The saturation field of a spin-(5/2, ½, ½) Heisenberg strip with three sites, three pentagons and two hexagons per cell

Each cell n ∈ ℤ has spins aₙ, bₙ and cₙ of lengths 5/2, ½ and ½ (ħ = 1), and

H = H₀ − h Sᶻ_total, with H₀ = Σₙ [aₙ·bₙ + cₙ·aₙ₊₂ + 1.5 (aₙ·aₙ₊₁ + bₙ·cₙ₊₁) + bₙ·cₙ].

Bracket h_sat, the least h at which the polarized state is a ground state.

Upper bounds are rounded up.

The polarized state has ⟨H₀⟩ = 2 × 5/4 + 1.5 × 25/4 + 1/4 + 1.5 × 1/4 = 12.5 per cell. A magnon (one spin lowered by a step) of momentum k costs an eigenvalue of h + T, where the Hermitian matrix T has

T_aa = −8.5 + 7.5 cos k, T_bb = −3.75, T_cc = −3.75, T_ab = 0.5√5, T_ac = 0.5√5 e^(−2ik), T_bc = 0.5 + 0.75 e^(ik).

With u = cos k, det(h + T) = h³ + 7.5uh² − 16h² − 57uh + 74.5h + 7.5u³ − 3.125u² + 100.125u − 104.5. This is h(h − 5)(h − 3.5) at k = 0 and (h − 3.5)(h² − 20h + 61.5) at k = π. Over all k, the largest root in h occurs at k = π. Below it a magnon lowers the energy, so h_sat ≥ h₁ = (20 + √154)/2 ≈ 16.204837.

For each spin let ν = s − Sᶻ and β = S⁺/√(2s). Then, summing the quadratic form over sites, H = const + β†(h + T)β + V, with

V = Σₙ [ν(aₙ)ν(bₙ) + ν(cₙ)ν(aₙ₊₂) + 1.5 [ν(aₙ)ν(aₙ₊₁) + ν(bₙ)ν(cₙ₊₁)] + ν(bₙ)ν(cₙ) + (h − 8.5) ν(aₙ)(ν(aₙ) − 1)/5].

Every part is nonnegative at h₁, so h_sat = h₁ exactly.

For comparison, H is the sum of the translates of

K = a₂·b₂ + c₁·a₃ + (3/2) (a₂·a₃ + b₁·c₂) + (1/2) (b₁·c₁ + b₂·c₂) − h[(1/2) (aᶻ₂ + aᶻ₃ + bᶻ₁ + bᶻ₂ + cᶻ₁ + cᶻ₂)],

whose polarized state lies below all its states with 1, 2, 3 and 4 magnons beyond h ≈ 16.4571, 14.988, 13.530 and 12.092 respectively (no larger number needs more than the highest of these), so h_sat ≤ 16.458. Adding to K the best terms that cancel between translates gives 16.20484.

With coupling g on aₙ·aₙ₊₁ + bₙ·cₙ₊₁, the cluster b₁…c₃ confirms each h₁ as h_sat to 0.00001:

g | h₁ | reached at
−1.5 | 3.5298 | k ≈ 0.752π
0.375 | (61 + √865)/16 ≈ 5.6507 | k = π
0.75 | (47 + √601)/8 ≈ 8.9394 | k = π
2.25 | (113 + √5785)/8 ≈ 23.6324 | k = π
3 | (73 + √2641)/4 ≈ 31.0977 | k = π
4.5 | (53 + √1531)/2 ≈ 46.0640 | k = π